Random isotopes in a harmonic Shastry–Sutherland lattice: the zero-point energy

Atoms of mass 1 on the infinite Shastry–Sutherland lattice (a square lattice with orthogonal diagonals in every second square) have one displacement x each. A site has 4 square bonds and 1 diagonal bond. A bond costs ½K(x_i − x_j)², with K = 1 (square) and 2 (diagonal), and each site has a tether ½x². Independently, with probability 2/3, each atom has its mass multiplied by 1/4.
Bound the quantum ground-state energy per atom, e, with ħ = 1.

Bounds and ranges, including those in percent, are rounded outwards (lower ends down, upper ends up). Gaps and other percentages come from the printed bounds.

Let ξ = 1 or 4 be the factor on an atom's inverse mass, so that ξ_k = ⟨ξᵏ⟩ = 3, 11, 43, 171, 683. With D the force-constant matrix in mass-weighted coordinates, e = ½ tr √D per atom. This is 1.28817 to 1.28818 if every ξ = 1, and 2.57634 to 2.57635 if every ξ = 4. It is jointly concave in the ξ's and, as a trace norm, jointly convex in their square roots. By Jensen's inequality, the uniform crystal with ξ = 3 gives e ≤ 2.2312, and that with ξ = 25/9 = ⟨√ξ⟩² gives e ≥ 2.1469. The latter is also the energy of two pure domains, up to rounding.

At most μ₀ = 1 mode per atom can have ω > 0. The moments μ_k = tr Dᵏ per atom are sums over closed walks on the atoms. Staying has the weight 7/m, and stepping along a bond −K/m. Using one atom j times brings a factor ξ_j:
μ₁ = 7ξ₁ = 21
μ₂ = 49ξ₂ + 8ξ₁² = 611
μ₃ = 343ξ₃ + 168ξ₁ξ₂ − 12ξ₁³ = 19969
μ₄ = 2401ξ₄ + 1568ξ₁ξ₃ + 804ξ₂² − 248ξ₁²ξ₂ + 8ξ₁⁴ = 686223
μ₅ = 16807ξ₅ + 13720ξ₁ξ₄ + 14420ξ₂ξ₃ − 1400ξ₁²ξ₃ − 1520ξ₁ξ₂² + 40ξ₁³ξ₂ − 40ξ₁⁵ = 24246801

Now 2e sums ω over the modes, and μ_k sums ω²ᵏ. By Hölder's inequality, e ≤ ½√(μ₀μ₁) ≤ 2.2913 and e ≥ ½√(μ₁³/μ₂) ≥ 1.9466. Polynomials that are nonnegative for ω ≥ 0 and have no odd power beyond ω, summed over the modes, do better:
(ω − 3)²(ω − 6)²(ω² + 18ω + 99) = ω⁶ − 108ω⁴ + 6075ω² − 26244ω + 32076 ≥ 0, so 52488e ≤ 32076μ₀ + 6075μ₁ − 108μ₂ + μ₃, or e ≤ 2.1650.
ω(ω − 4)²(ω − 6)²(31ω³ + 620ω² + 4444ω + 12000) = 31ω⁸ − 3368ω⁶ + 137968ω⁴ − 3200256ω² + 6912000ω ≥ 0, so 13824000e ≥ 3200256μ₁ − 137968μ₂ + 3368μ₃ − 31μ₄, or e ≥ 2.0898.

Such polynomials with n double roots need the moments up to μ_2n, and the best roots are Gauss nodes. The moments are exact, from an expansion in the fluctuations of ξ with the listed number of terms.
n | μ_2n/μ_(2n−1) | terms | e ≥ | e ≤ | gap/upper bound | seconds from n − 1 to n
2 | 34.4 | 471 | 2.095 | 2.164 | 3.2% | 0.004
3 | 36.0 | 3096 | 2.1349 | 2.1526 | 0.82% | 0.01
4 | 36.8 | 18658 | 2.1446 | 2.1507 | 0.28% | 0.04
5 | 37.3 | 107480 | 2.14771 | 2.15015 | 0.11% | 0.3
6 | 37.6 | 598709 | 2.14906 | 2.14999 | 0.043% | 2
7 | 37.8 | 3281540 | 2.14956 | 2.14994 | 0.018% | 12
In all, 2.14956 ≤ e ≤ 2.14994.

The random mixture lies 0.12% to 0.14% above two pure domains, so zero-point motion strictly favours demixing. At other probabilities, with n = 6 or the domains for the lower bound:
probability | μ₁ | μ₂ | e ≥ | e ≤ | excess over domains
0.1 | 9.1 | 136.02 | 1.41698 (domains) | 1.41824 | at most 0.089%
0.25 | 12.25 | 257.25 | 1.61090 | 1.61278 | 0.04% to 0.16%
0.5 | 17.5 | 466.5 | 1.93435 | 1.93566 | 0.10% to 0.18%
0.75 | 22.75 | 684.75 | 2.25615 | 2.25688 | 0.08% to 0.12%
0.9 | 25.9 | 820.02 | 2.44846 | 2.44878 | 0.03% to 0.06%